Building the Kantorovich potential of five electrons on 10 sites of a square lattice

A finite lattice model has five electrons, at most one per site. The sites are A (1,0), B (2,0), C (0,1), D (1,1), E (2,1), F (3,1), G (0,2), H (1,2), J (1,3), K (2,3):

    A B
  C D E F
  G H
    J K

The Coulomb pair energy 100/r is rounded to w = 100, 71, 50, 45, 35, 33, 32 at squared distances r² = 1, 2, 4, 5, 8, 9, 10. The mean occupations are ρ = A 0.4, B 0.4, C 0.6, D 0.6, E 0.4, F 0.2, G 0.8, H 0.6, J 0.6, K 0.4. A plan is a mixture of configurations (lists of occupied sites) with these means, and V is the least mean repulsion of any plan. No quantum state with these occupations has less.

The pair energies are
    B  C   D   E   F   G   H   J   K
A 100 71 100  71  45  45  50  33  32
B     45  71 100  71  35  45  32  33
C        100  50  33 100  71  45  35
D            100  50  71 100  50  45
E                100  45  71  45  50
F                     32  45  35  45
G                        100  71  45
H                            100  71
J                                100

Given any potential u on the sites, call a configuration's repulsion minus its sum of u its net energy. If c is the lowest of the 252 net energies, averaging gives V ≥ c + Σ u_i ρ_i. Start from the Hartree potential Σ_{j≠i} w_ij ρ_j, rounded: u = A 279, B 251, C 297, D 343, E 304, F 228, G 280, H 346, J 265, K 242. The lowest is ACEHK, with c = 572 − 279 − 297 − 304 − 346 − 242 = −896, so V ≥ −896 + 1450.6 = 554.6.

If every lowest configuration has at most k electrons in a set S, but ρ(S) > k, raising u on S by δ gains δ(ρ(S) − k), until a fuller configuration ties. Each step scans many sets for an S with a large gain. It lists the configurations that are lowest, then one that ties with them soonest and its present net energy.
1. S = CDG has ρ = 2 but gets 1 from ACEHK. CDFGK has 3 there, at 556 − 297 − 343 − 228 − 280 − 242 = −834, so δ = 62/2 = 31. Now u = (279, 251, 328, 374, 304, 228, 311, 346, 265, 242), c = −927, V ≥ 585.6.
2. S = BEGHJ has ρ = 2.8 but gets at most 2 from ACEHK, CDFGK. ACEHJ has 3 there, at 607 − 279 − 328 − 304 − 346 − 265 = −915, so δ = 12. Now u = (279, 263, 328, 374, 316, 228, 323, 358, 277, 242), c = −951, V ≥ 595.2.
3. S = GH has ρ = 1.4 but gets 1 from ACEHJ, ACEHK. BDGHK has 2 there, at 616 − 263 − 374 − 323 − 358 − 242 = −944, so δ = 7. Now u = (279, 263, 328, 374, 316, 228, 330, 365, 277, 242), c = −958, V ≥ 598.
4. S = CFGH has ρ = 2.2 but gets 2 from ACEHJ, ACEHK, BDGHK. CDFGJ has 3 there, at 587 − 328 − 374 − 228 − 330 − 277 = −950, so δ = 8. Now u = (279, 263, 336, 374, 316, 236, 338, 373, 277, 242), c = −974, V ≥ 599.6.
5. S = EG has ρ = 1.2 but gets 1 from ACEHJ, ACEHK, BDGHK, CDFGJ. ACEGJ has 2 there, at 576 − 279 − 336 − 316 − 338 − 277 = −970, so δ = 4. Now u = (279, 263, 336, 374, 320, 236, 342, 373, 277, 242), c = −978, V ≥ 600.4.

The lowest configurations can now be mixed into ρ, and such a plan attains the bound:
probability | configuration | repulsion | sum of u
0.4 | BDGHK | 71 + 35 + 45 + 33 + 71 + 100 + 45 + 100 + 45 + 71 = 616 | 1594
0.2 | ACEGJ | 71 + 71 + 45 + 33 + 50 + 100 + 45 + 45 + 45 + 71 = 576 | 1554
0.2 | ACEHJ | 71 + 71 + 50 + 33 + 50 + 71 + 45 + 71 + 45 + 100 = 607 | 1585
0.2 | CDFGJ | 100 + 33 + 100 + 45 + 50 + 71 + 50 + 32 + 35 + 71 = 587 | 1565
Hence V = 0.4·616 + 0.2·576 + 0.2·607 + 0.2·587 = 600.4, which is 124.6 below the mean field, Σ_{i<j} w_ij ρ_i ρ_j = 725. Relative to that 124.6, the gap was 37% initially, 12% after step 1, 1.9% after step 3 and 0.64% after step 4.

Since c doesn't depend on ρ, the same u is a tangent bound for every other density:
charge moved | tangent bound | exact | an optimal plan
0.2 from B to D | 600.4 + 0.2·111 = 622.6 | 629.2 | 0.2 ACEHJ + 0.2 ADGHK + 0.2 BDGHK + 0.2 CDEGJ + 0.2 CDFGJ
0.4 from G to E | 600.4 − 0.4·22 = 591.6 | 602 | 0.2 ACEHJ + 0.2 ACEHK + 0.2 BDEGJ + 0.2 BDFGJ + 0.2 CDEHK
0.4 from G to K | 600.4 − 0.4·100 = 560.4 | 575.8 | 0.4 ACEHK + 0.4 BDGJK + 0.2 CDFHJ
0.4 from K to B | 600.4 + 0.4·21 = 608.8 | 623.4 | 0.2 ABDGJ + 0.2 ACEHJ + 0.2 BCDGJ + 0.2 BCEGH + 0.2 BDFGH